Four protons in the 0g9/2 shell with a schematic force: bounds on the ground state

Four protons occupy one j = 9/2 orbit, a finite basis of 10 states. In MeV,
H = −3 n₀ + n₂ − n₄ − n₆ − n₈,
where n_J counts the pairs of angular momentum J = 0, 2, …, 8. Bound E, the lowest of the 18 levels with any total spin I.

After allowing for any numerical error, bounds are rounded outwards (lower ones down, upper ones up), and the certificate's collected terms down. Gaps and percentages come from the printed numbers.

⟨H⟩ depends only on the mean n_J ≥ 0, so minimizing it under any conditions that every state obeys bounds E from below. There are 4·3/2 = 6 pairs, so E ≥ 6·(−3) = −18. That minimum has n₀ = 6.

The square of the rank-k multipole operator (k = 1, …, 9) can't be negative. Recoupled into pairs, it is G_k = 4 + 2 Σ R_k(J) n_J ≥ 0, with R_k(J) = −10{9/2 9/2 J; 9/2 9/2 k} (a 6j symbol). With v particles unpaired (the seniority), the quasi-spin Casimir gives n₀ = (4 − v)(8 − v)/20. The levels divide into 1 with v = 0, 4 with v = 2 and 13 with v = 4, so n₀ ≤ 8/5.

Of these 10 inequalities the minimum violates six. Each step imposes the violated one that raises the bound most. Only the closest runners-up are named, and bounds come from the unrounded minima.
1. Imposing n₀ ≤ 8/5 gives E ≥ −9.20, at n₀ = 8/5 and n₄ = 22/5. In its place, G₇ (which was −8.0) would give −9.83, G₉ (which was −8.0) would give −10.00 and G₅ (which was −8.0) would give −10.16.
2. G₁ = 4 − (198 n₀ + 174 n₂ + 118 n₄ + 30 n₆ − 90 n₈)/99 is −40/9 there. Imposing G₁ ≥ 0 gains nothing, but moves the minimum to n₀ = 8/5, n₆ = 99/25 and n₈ = 11/25.
3. G₅ = 4 − (858 n₀ − 247 n₂ − 17 n₄ + 104 n₆ + 204 n₈)/429 is −24/65 there. Imposing G₅ ≥ 0 gives E ≥ −9.10, at n₀ ≈ 1.548, n₄ ≈ 2.356 and n₈ ≈ 2.096. In its place, G₇ (which was −1.5) would give no gain.
4. G₇ = 4 − (43758 n₀ − 21216 n₂ + 11288 n₄ + 12597 n₆ + 927 n₈)/21879 is −0.40 there. Imposing G₇ ≥ 0 gives E ≥ −8.86, at n₀ ≈ 1.429, n₄ ≈ 2.003 and n₈ ≈ 2.568.
Now all 10 hold, and n₀ ≤ 8/5 and G₁ are no longer tight. For a certificate, subtract the conditions with rounded multipliers, collect terms, and give all 6 pairs the lowest coefficient:
H ≥ H − 0.547 G₅ − 0.595 G₇
≥ −4.568 − 0.716 n₀ + 0.108 n₂ − 0.715 n₄ − 0.525 n₆ − 0.715 n₈
≥ −4.568 − 6·0.716 ≥ −8.87. The unrounded certificate, which isn't printed, proves the stronger −8.86.
Leaving out one group at a time, the linear program falls to −9.20 without the odd-rank G_k, and can spare seniority or the even-rank G_k.

Trial states in this sector bound E from above. The one of seniority 0, with n_J ≈ 1.60, 0.50, 0.90, 1.30, 1.70, gives E ≤ −8.19. The best vector in 18 determinants (6 ms), with n_J ≈ 1.52, 0.35, 1.65, 0.53, 1.95, gives E ≤ −8.3438. The best vector's excess of 0.5262 MeV over −8.87 comes from the certificate's terms (multiplier times value in the unrounded state), led by 0.824·0.348 for n₂ (54%), 0.191·0.533 for n₆ (19%), 0.547·0.168 for G₅ (17%) and 0.595·0.0587 for G₇ (7%). The other 3% is rounding and smaller terms.

For O of the form a†a†a† (T1) or a†a†a (T2), the three-body terms of O†O + OO† ≥ 0 cancel, which leaves 22 matrix conditions on the n_J, of size ≤ 5. Step 4 violates eleven, above all T2 at rank 3/2. That one implies −40 n₀ + 10 n₂ + 102 n₄ + 217 n₆ − 101 n₈ ≥ 0, where step 4 has −112, and this cut alone gives −8.73. With all 22, a minimum (uncertified) has n_J ≈ 1.52, 0.35, 1.64, 0.53, 1.95.
conditions | E ≥ | gap | time
sum rules | −18.00 | 283% | <1 ms
linear program | −8.86 | 15% | <1 ms
+ T1 | −8.68 | 9.9% | 10 ms
+ T2 | −8.3470 | 0.094% | 30 ms
Gaps to the upper bound are shares of the 3.4105 MeV of binding below −4.9333, the mean energy of all states. So −8.3470 ≤ E ≤ −8.3438 MeV, with the lower bound from the T2 row, whose own certificate isn't printed.

At fixed I, Σ J(J + 1) n_J is fixed too, and each spin gets its own two lower bounds and upper bound. Here are eight of them.
I | levels | linear program | + T1, T2 | E ≤
0 | 2 | −8.62 | −8.35 | −8.34
2 | 2 | −7.20 | −7.20 | −4.39
3 | 1 | −6.00 | −5.73 | −5.27
4 | 3 | −7.20 | −7.20 | −5.98
5 | 1 | −6.00 | −5.80 | −3.99
6 | 3 | −7.20 | −7.20 | −6.60
7 | 1 | −6.00 | −5.91 | −3.60
8 | 2 | −7.20 | −7.20 | −6.17
The ground state lies at or below −8.34. Run on all 11 possible spins, listed or not, the linear program proves that it has I = 0, the least bound among the rest being −7.20 at I = 2.